Testing the harmonic approximation for a hindered plane rotor

(a) A plane rotor has H = −d²/dθ² + V with V = −9 cos θ − (1/4) cos 2θ, on 2π-periodic functions and in units of its rotational constant. E₀ is its lowest energy. Let C be the estimate of E₀ from the harmonic approximation at the minimum of V. Prove or refute the claim E₀ ≥ C.
(b) As in (a), with V = −9 cos θ − (1/2) cos 2θ.
(c) As in (a), with V = −9 cos θ − 2 cos 2θ.

Bounds are rounded outwards (lower ones down, upper ones up), and in the proof C is rounded towards E₀. Gaps and percentages come from the rounded numbers as printed.

(a) The ground state has no node, so work among states even in θ. With c = cos θ ∈ [−1, 1], V = −c²/2 − 9c + 1/4.

V is least at θ = 0, where V ≈ −37/4 + 5θ², a 1-dimensional oscillator. So C = −37/4 + √5 > −7.014.

Take ψ = 1 + 4c + 7c² + 4c³, so that ψ′ = (−12c² − 14c − 4) sin θ. Averaging over the normalized measure, ⟨cⁿ⁺²⟩/⟨cⁿ⟩ = (n + 1)/(n + 2) and odd moments vanish, so ⟨c²⟩ = 1/2, ⟨c⁴⟩ = 3/8, ⟨c⁶⟩ = 5/16 and ⟨c⁸⟩ = 35/128. Then
  norm = ⟨16c⁶ + 56c⁵ + 81c⁴ + 64c³ + 30c² + 8c + 1⟩ = 5 + 243/8 + 15 + 1 = 411/8
  kinetic = ⟨−144c⁶ − 336c⁵ − 148c⁴ + 224c³ + 276c² + 112c + 16⟩ = −45 − 111/2 + 138 + 16 = 107/2
  potential = ⟨−8c⁸ − 172c⁷ − 1081c⁶/2 − 747c⁵ − 2283c⁴/4 − 258c³ − 65c² − 7c + 1/4⟩ = −35/16 − 5405/32 − 6849/32 − 65/2 + 1/4 = −3339/8
and E₀ ≤ (107/2 − 3339/8)/(411/8) = −2911/411 < −7.082. That is less than C, so the claim is false.

A valid lower bound. For real W(θ), integrating ‖ψ′ + Wψ‖² by parts gives H = A†A + U, with A = d/dθ + W and U = V + W′ − W². As A†A ≥ 0, E₀ ≥ inf U, and a number lies under U if the difference can be written with no negative term. With W = (bc + a) sin θ, U = b²c⁴ + 2abc³ + (a² − b² + 2b − 1/2)c² + (−2ab + a − 9)c − a² − b + 1/4, and inf U is largest near a = 2.63 and b = −0.486. For W = (66/25 − c/2) sin θ,
  W′ = −c² + 66c/25 + 1/2 and W² = −c⁴/4 + 66c³/25 − 16799c²/2500 − 66c/25 + 4356/625
  U = c⁴/4 − 66c³/25 + 13049c²/2500 − 93c/25 − 15549/2500
  U + 7113/1000 = (c − 13/20)²[(1 − c)(413/200 − c/4) + 119/14400] + (2809/90000)(c − 317/424)² ≥ 0
so E₀ ≥ −7113/1000 = −7.113.

So −7.113 ≤ E₀ ≤ −7.082, a gap of 1.4% of the zero-point energy (2.15). Numerically (uncertified) E₀ ≈ −7.0964. On the same scale the lower bound misses it by 0.77%, and the upper by 0.67%. C ≈ −7.0139 lies above the numerical E₀ by 3.8% of that scale.

(b) With c = cos θ ∈ [−1, 1], V = −c² − 9c + 1/2.

V is least at θ = 0, where V ≈ −19/2 + (11/2)θ², a 1-dimensional oscillator. So C = −19/2 + √(11/2) = √22/2 − 19/2 > −7.155.

Take ψ = 1 + 4c + 7c² + 4c³, so that ψ′ = (−12c² − 14c − 4) sin θ. Averaging over the normalized measure, ⟨cⁿ⁺²⟩/⟨cⁿ⟩ = (n + 1)/(n + 2) and odd moments vanish, so ⟨c²⟩ = 1/2, ⟨c⁴⟩ = 3/8, ⟨c⁶⟩ = 5/16 and ⟨c⁸⟩ = 35/128. Then
  norm = ⟨16c⁶ + 56c⁵ + 81c⁴ + 64c³ + 30c² + 8c + 1⟩ = 5 + 243/8 + 15 + 1 = 411/8
  kinetic = ⟨−144c⁶ − 336c⁵ − 148c⁴ + 224c³ + 276c² + 112c + 16⟩ = −45 − 111/2 + 138 + 16 = 107/2
  potential = ⟨−16c⁸ − 200c⁷ − 577c⁶ − 765c⁵ − 1131c⁴/2 − 246c³ − 58c² − 5c + 1/2⟩ = −35/8 − 2885/16 − 3393/16 − 29 + 1/2 = −1701/4
and E₀ ≤ (107/2 − 1701/4)/(411/8) = −2974/411 < −7.236. That is less than C, so the claim is false.

A valid lower bound. With W = (bc + a) sin θ, U = b²c⁴ + 2abc³ + (a² − b² + 2b − 1)c² + (−2ab + a − 9)c − a² − b + 1/2, and inf U is largest near a = 2.69 and b = −0.459. For W = (8/3 − 13c/30) sin θ,
  W′ = −13c²/15 + 8c/3 + 13/30 and W² = −169c⁴/900 + 104c³/45 − 2077c²/300 − 104c/45 + 64/9
  U = 169c⁴/900 − 104c³/45 + 1517c²/300 − 181c/45 − 278/45
  U + 109/15 = (1 − c)[(c − 2/3)²(73807/175500 − 169c/900) + (14161/9750)(c − 844/1071)²] ≥ 0
so E₀ ≥ −109/15 > −7.267.

So −7.267 ≤ E₀ ≤ −7.236, a gap of 1.4% of the zero-point energy (2.25). Numerically (uncertified) E₀ ≈ −7.2524. On the same scale the lower bound misses it by 0.65%, and the upper by 0.73%. C ≈ −7.1548 lies above the numerical E₀ by 4.3% of that scale.

(c) With c = cos θ ∈ [−1, 1], V = −4c² − 9c + 2.

V is least at θ = 0, where V ≈ −11 + (17/2)θ², a 1-dimensional oscillator. So C = −11 + √(17/2) = √34/2 − 11 > −8.085.

Take ψ = 1 + 6c + 16c² + 12c³, so that ψ′ = (−36c² − 32c − 6) sin θ. Averaging over the normalized measure, ⟨cⁿ⁺²⟩/⟨cⁿ⟩ = (n + 1)/(n + 2) and odd moments vanish, so ⟨c²⟩ = 1/2, ⟨c⁴⟩ = 3/8, ⟨c⁶⟩ = 5/16 and ⟨c⁸⟩ = 35/128. Then
  norm = ⟨144c⁶ + 384c⁵ + 400c⁴ + 216c³ + 68c² + 12c + 1⟩ = 45 + 150 + 34 + 1 = 230
  kinetic = ⟨−1296c⁶ − 2304c⁵ − 160c⁴ + 1920c³ + 1420c² + 384c + 36⟩ = −405 − 60 + 710 + 36 = 281
  potential = ⟨−576c⁸ − 2832c⁷ − 4768c⁶ − 3696c⁵ − 1416c⁴ − 228c³ + 24c² + 15c + 2⟩ = −315/2 − 1490 − 531 + 12 + 2 = −4329/2
and E₀ ≤ (281 − 4329/2)/230 = −3767/460 < −8.189. That is less than C, so the claim is false.

A valid lower bound. With W = a sin θ, U = (a² − 4)c² + (a − 9)c + 2 − a², and inf U is largest near a = 2.73. For W = (11/4) sin θ,
  W′ = 11c/4 and W² = 121/16 − 121c²/16
  U = 57c²/16 − 25c/4 − 89/16
  U + 7573/912 = 57c²/16 − 25c/4 + 625/228 = (57/16)(c − 50/57)² ≥ 0
so E₀ ≥ −7573/912 > −8.304.

So −8.304 ≤ E₀ ≤ −8.189, a gap of 4.2% of the zero-point energy (2.76). Numerically (uncertified) E₀ ≈ −8.2392. On the same scale the lower bound misses it by 2.3%, and the upper by 1.8%. C ≈ −8.0845 lies above the numerical E₀ by 5.6% of that scale.